The spinless Salpeter equation for a particle of mass 2 in a harmonic trap with a Gaussian dimple

In the continuum in three dimensions (ħ = c = 1), H = √(p² + 4) + V(r), with V = r²/2 − e^(−0.5r²). Bound the lowest level E for ℓ = 0, 1 and 3. Gaps are relative to the kinetic energy, without the rest mass.

Bounds are rounded outwards (lower ones down, upper ones up). Gaps and other percentages come from the printed numbers.

Two local substitutes for the root give lower bounds. One is Herbst's inequality, which in the sector ℓ is |p| ≥ C/r with C = 2Γ(ℓ/2 + 1)²/Γ(ℓ/2 + ½)². It's applied after √(p² + 4) ≥ s|p| + 2√(1 − s²) for any s in [0, 1]. The other uses that the square root is operator monotone: for any φ(r), 4 + p² ≥ M = 4 + φ′ + (2ℓ + 2)φ/r − φ², so H ≥ V + √M if M ≥ 0. From above, the root lies below each tangent (4 + p² + μ²)/(2μ), which gives a Schrödinger operator, and Ritz's method can take it exactly in momentum space. All bounds are proved in interval arithmetic. Brackets show the gap to the best bound on the other side.

For ℓ = 0, where the kinetic energy is about 0.652 (uncertified):
- With C = 2/π and s = 0.5, V + 0.5C/r ≥ −0.1298, with its minimum at r ≈ 0.56, and the mass adds about 1.7321, so E ≥ 1.602 (102%).
- φ = 9r/(4 + r²) gives M = 4 + 27/(4 + r²) − 99r²/(4 + r²)² and E ≥ 2.215 (7.6%), tightest at r ≈ 0.83.
- φ = 10.4r/(4 + r²) − 0.435r/(1 + r²) gives M = 4 − 1.305/(1 + r²) + 31.2/(4 + r²) + 0.680775r²/(1 + r²)² + 9.048r²/((1 + r²)(4 + r²)) − 128.96r²/(4 + r²)² and E ≥ 2.239 (3.9%), tightest at r ≈ 0 and 0.97.
- The best φ solves a Klein–Gordon problem: a validated node count shows 4 + p² ≥ max(2.251 − V, 0)², so E ≥ 2.251 (2.1%).
- The nonrelativistic tangent μ = 2 adds 2 to the level of p²/4 + V, at most 0.3983, so E ≤ 2.399 (23%).
- The tangent μ = 2.66 adds about 2.0819 to the level of p²/5.32 + V, at most 0.2226, so E ≤ 2.305 (8.3%).
- The radial function e^(−2r) has ⟨V⟩ ≈ −0.3639 and ⟨p²⟩ = 4, so Jensen's inequality would put its kinetic term below 2.8285. Its momentum density, ∝ p²/(p² + 4)⁴, gives about 2.7162, so E ≤ 2.353 (16%).
- Polynomials of 4, 6 and 8 terms times e^(−4r) give E ≤ 2.26553, 2.26463 and 2.26462 (1.2 s).
So 2.251 ≤ E ≤ 2.26462, a gap of 2.1%. The last Ritz step gained under 0.1% of that.

For ℓ = 1, where the kinetic energy is about 1.04 (uncertified):
- With C = π/2 and s = 0.68, V + 0.68C/r ≥ 0.92, with its minimum at r ≈ 0.86, and the mass adds about 1.466, so E ≥ 2.38 (60%).
- φ = 10r/(4 + r²) gives M = 4 + 50/(4 + r²) − 120r²/(4 + r²)² and E ≥ 2.926 (7.1%), tightest at r ≈ 1.0.
- φ = 9r/(4 + r²) + 7r/(25 + r²) gives M = 4 + 45/(4 + r²) + 35/(25 + r²) − 99r²/(4 + r²)² − 126r²/((25 + r²)(4 + r²)) − 63r²/(25 + r²)² and E ≥ 2.945 (5.2%), tightest at r ≈ 1.1.
- The best φ gives E ≥ 2.986 (1.3%).
- The nonrelativistic tangent μ = 2 adds 2 to the level of p²/4 + V, at most 1.2716, so E ≤ 3.272 (28%).
- The tangent μ = 3 adds about 2.1667 to the level of p²/6 + V, at most 0.8832, so E ≤ 3.050 (6.2%).
- The radial function r e^(−2.5r) has ⟨V⟩ ≈ −0.0127 and ⟨p²⟩ = 6.25, so Jensen's inequality would put its kinetic term below 3.2016. Its momentum density, ∝ p⁴/(p² + 6.25)⁶, gives about 3.0891, so E ≤ 3.077 (8.8%).
- Polynomials of 4, 6 and 8 terms times r e^(−5r) give E ≤ 2.99960, 2.99952 and 2.99952 (1.4 s).
So 2.986 ≤ E ≤ 2.99952, a gap of 1.3%. The last Ritz step gained under 0.1% of that.

For ℓ = 3, where the kinetic energy is about 1.73 (uncertified):
- With C = 9π/8 and s = 0.82, V + 0.82C/r ≥ 2.641, with its minimum at r ≈ 1.3, and the mass adds about 1.145, so E ≥ 3.78 (30%).
- φ = 13r/(4 + r²) gives M = 4 + 117/(4 + r²) − 195r²/(4 + r²)² and E ≥ 4.18 (6.6%), tightest at r ≈ 1.5.
- φ = 15r/(4 + r²) − 1.15r/(1 + r²) gives M = 4 − 10.35/(1 + r²) + 135/(4 + r²) + 0.9775r²/(1 + r²)² + 34.5r²/((1 + r²)(4 + r²)) − 255r²/(4 + r²)² and E ≥ 4.227 (3.9%), tightest at r ≈ 1.5.
- The best φ gives E ≥ 4.2851 (0.57%).
- The nonrelativistic tangent μ = 2 adds 2 to the level of p²/4 + V, at most 2.90982, so E ≤ 4.9099 (36%).
- The tangent μ = 3.7 adds about 2.39054 to the level of p²/7.4 + V, at most 1.96156, so E ≤ 4.3521 (3.9%).
- The radial function r³ e^(−3.3r) has ⟨V⟩ ≈ 0.606878 and ⟨p²⟩ = 10.89, so Jensen's inequality would put its kinetic term below 3.85876. Its momentum density, ∝ p⁸/(p² + 10.89)¹⁰, gives about 3.748924, so E ≤ 4.3559 (4.1%).
- Polynomials of 4, 6 and 8 terms times r³ e^(−6r) give E ≤ 4.296176, 4.294919 and 4.294915 (1.4 s).
So 4.2851 ≤ E ≤ 4.294915, a gap of 0.57%. The last Ritz step gained under 0.1% of that.

The step from ℓ = 0 to ℓ = 1 is therefore between 0.721 and 0.749.